Delsarte–Yudin bounds for 48 particles on a circle with the harmonic contact repulsion max(0, 1 − r/0.8)²

N = 48 classical particles lie on the unit circle in ℝ², and r is the chord between two. The energy E sums max(0, 1 − r/0.8)² over all 1128 pairs, and E₀ is its minimum. Particles may coincide.

Bounds are rounded outwards (lower ones down, upper ones up). Gaps and the slack on the trial come from the printed bounds.

Write max(0, 1 − r/0.8)² as f(t), with t = x·y = 1 − r²/2. For a pair at the angle θ put P_k(t) = cos kθ. By the addition theorem, each structure factor S_k = 1 + (1/24) Σ_pairs P_k(t) is a sum of squares. For h = Σ c_k P_k,
E = 1152 c₀ − 24 h(1) + Σ_pairs (f − h) + 24 Σ_(k≥1) c_k S_k,
so E₀ ≥ 1152 c₀ − 24 h(1) if h ≤ f and c₁, c₂, … ≥ 0. Numerically f = 0.0856 + 0.166 P₁ + 0.150 P₂ + 0.127 P₃ + 0.101 P₄ + 0.0747 P₅ + 0.0524 P₆ + 0.0355 P₇ + 0.0242 P₈ + … No coefficient with 1 ≤ k ≤ 20 is below −10⁻⁵.

Linear programs find h, and interval arithmetic proves h ≤ f. The dual optimum (uncertified) gives a particle w partners at each contact point t, and its first negative S_k shows the least degree worth trying next. Up to degree 2 nothing beats h = 0 noticeably.
degree | t (w) with w ≥ 0.01 | f(t) | lower bound | next S_k ≤ −0.002 (k ≤ 48) | seconds
3 | −0.71 (23.8), 0.688 (23.2) | 0, 0.0002 | 0.09 | S₄ = −46 | 0.08
4 | −1 (9.6), −0.315 (19.1), 0.793 (18.4) | 0, 0, 0.038 | 16.7 | S₅ = −46 | 0.07
5 | −0.867 (15.9), −0.008 (15.9), 0.852 (15.2) | 0, 0, 0.102 | 37.1 | S₆ = −46 | 0.09
7 | −0.924 (12), −0.387 (11.9), 0.374 (11.9), 0.912 (11.2) | 0, 0, 0, 0.226 | 61.1 | S₈ = −46 | 0.1
9 | −0.952 (9.5), −0.597 (9.5), −0.025 (9.3), 0.513 (6.7), 0.696 (3.7), 0.946 (8.3) | 0, 0, 0, 0, 0.001, 0.347 | 69.11 | S₁₀ = −40 | 0.06
12 | −1 (3.7), …, −0.124 (7.4), 0.349 (7.3), 0.741 (7.3), 0.963 (6.6) | 0, …, 0, 0, 0.01, 0.436 | 70.98 | S₁₃ = −45 | 0.09
48 | −1 (1), …, 0.907 (0.83), 0.929 (1.5), 0.966 (2), 0.991 (2) | 0, …, 0.212, 0.28, 0.454, 0.693 | 75.88761 | – | 0.3

The best of 300 descents has, numerically, the same distances around every particle, with t from −1 to 0.991. Its S_k start 0, 0, 0, 0, 0, 0, 0, 0. Its verified energy gives 75.88761 ≤ E₀ ≤ 75.88886. Random positions average 96.54, so the correlation energy (the amount that the upper bound saves) is 20.65. Relative to the correlation energy, the gap is 367% at degree 3, 287% at 4, 188% at 5, 72% at 7, 33% at 9, 24% at 12 and 0.0061% at 48.

A short certificate is exactly
h = 0.0734 + 0.144 P₁ + 0.13 P₂ + 0.108 P₃ + 0.083 P₄ + 0.059 P₅ + 0.037 P₆ + 0.021 P₇ + 0.01 P₈ + 0.003 P₉,
with h ≤ f proved on 24 subintervals. It has h(1) = 0.6684 against f(1) = 1, so E₀ ≥ 68.51. Its slack on the trial is 7.38. From unrounded values, the S_k supply under 0.1% of that. The table shares out the rest, assigning the trial's pairs to the nearest local minimum of f − h.
t | P₁, P₂, P₃, P₄, P₅, P₆, P₇, P₈, P₉ | f | h | pairs | share of slack
−0.922 | −0.922, 0.7, −0.369, −0.02, 0.405, −0.728, 0.936, −0.999, 0.906 | 0 | −0.0005 | 216 | 2.4%
−0.717 | −0.717, 0.028, 0.677, −0.998, 0.755, −0.084, −0.634, 0.994, −0.791 | 0 | −0.0003 | 240 | 4.4%
−0.041 | −0.041, −0.997, 0.123, 0.987, −0.204, −0.97, 0.283, 0.947, −0.361 | 0 | −0.0005 | 192 | 3.9%
0.515 | 0.515, −0.47, −0.999, −0.559, 0.423, 0.995, 0.602, −0.375, −0.988 | 0 | −0.0001 | 144 | 3.1%
0.694 | 0.694, −0.037, −0.745, −0.997, −0.639, 0.11, 0.792, 0.989, 0.581 | 0.0005 | −0.0001 | 144 | 7.8%
0.945 | 0.945, 0.786, 0.541, 0.236, −0.095, −0.415, −0.69, −0.889, −0.99 | 0.3427 | 0.3423 | 192 | 78.4%

The same h gives E₀ ≥ 0.0367N² − 0.3342N for every N.
N | lower | upper
46 | 62.28 | 68.86
47 | 65.36 | 72.33
48 | 68.51 | 75.88886
49 | 71.74 | 79.55
50 | 75.04 | 83.30